Exactly solvable pieces for the SU(6) Heisenberg model on the three-dimensional Lieb lattice

SU(6) spins, each with six colours, sit on the infinite three-dimensional Lieb lattice (a simple cubic lattice with an extra site on every bond). Its 3D cell has four sites (A, B1 to B3), and B1(0,1,0) is B1 shifted by (0,1,0) cells. Each cell's six bonds are equivalent, with J = 1: A–B1, A–B1(0,1,0), A–B2, A–B2(0,0,1), A–B3, A–B3(−1,0,0).
H = Σ J Pᵢⱼ counts each bond once, and Pᵢⱼ swaps two sites' colours. Bound the ground-state energy per site, e.

Decimal bounds are rounded outwards (lower ones down, upper ones up). Gaps and percentages come from the printed numbers.

Let p be the mean of ⟨P⟩ over the bonds. There are 3/2 bonds per site, so e = (3/2)p. An operator inequality on a small piece, averaged over its symmetry copies, constrains p in any state. Minimizing e under such constraints gives a lower bound. A piece's sites are numbered as listed. The sum C of all swaps within a set equals Σ (column − row) over the boxes of its Young diagram, which has at most six rows, and subsets' diagrams combine by the Littlewood–Richardson rule. Diagrams are given by row lengths, in the order of the C terms.

Single bonds allow −1 ≤ p ≤ 1, so e ≥ −3/2, with the optimum p = −1.

Stars.
(a) On the six-arm star {A, B1, B2, B3, B1(0,1,0), B2(0,0,1), B3(−1,0,0)}, P₁₂+P₁₃+P₁₄+P₁₅+P₁₆+P₁₇ = C(1…7) − C(2…7) has minimum −5, at [2,1⁵] [2,1⁴] (C = −14, −9), and next −4, for example at [2,2,1³] [2,2,1,1] (C = −9, −5). Its six bonds give 6p ≥ −5, which the last optimum's −6 violates.
By (a), e = (1/4)(6p) ≥ −5/4, now at p = −5/6.

Trial states give upper bounds.
A group of n sites, antisymmetrized in n colours, has P = −1 inside. Between groups of n and m sites with s colours in common, ⟨P⟩ = s/(nm).
Colour {A, B1, B2, B3} with 1,2,3,4 and {A(0,0,1), B1(0,0,1), B2(0,0,1), B3(0,0,1)} with 1,2,5,6, and repeat by (1,1,0), (1,0,1) and (0,1,1). Then p = (6 × (−1) + 6 × 1/8)/12 = −7/16, so e ≤ −21/32 = −0.65625.
Colour {A, B2, B3, A(1,0,0), B1(1,0,0), B2(1,0,0)} with 1,2,3,4,5,6 and {B1, A(0,−1,0), B1(0,−1,0), B2(0,−1,0), B3(0,−1,0), B3(−1,−1,0)} with 1,2,3,4,5,6, and repeat by (1,1,−1), (1,0,1) and (0,1,1). Then p = (10 × (−1) + 8 × 1/6)/18 = −13/27, so e ≤ −13/18 < −0.7222.
Random colours have e = 1/4, and the second state gains 35/36 on that.

Each row keeps the pieces above it, except in the last column. Gaps run from the exact fractions above to the −13/18 of the second state, relative to that gain.
pieces added | inequalities kept for these pieces (the strongest for each left side) | e ≥ | gap | e ≥ from these and single bonds
single bonds | 2 | −1.5000 | 80% | −1.5000
stars | 1 | −1.2500 | 54% | −1.2500

So −1.2500 ≤ e ≤ −0.7222.

With unweighted pieces alone, the bound depends on the number of colours as follows:
colours | inequalities that decide | e ≥
2 | 6p ≥ −1 (six-arm star) | −1/4
3 | 6p ≥ −2 (six-arm star) | −1/2
4 | 6p ≥ −3 (six-arm star) | −3/4
5 | 6p ≥ −4 (six-arm star) | −1
6 | 6p ≥ −5 (six-arm star) | −5/4
8 | p ≥ −1 (bond) | −3/2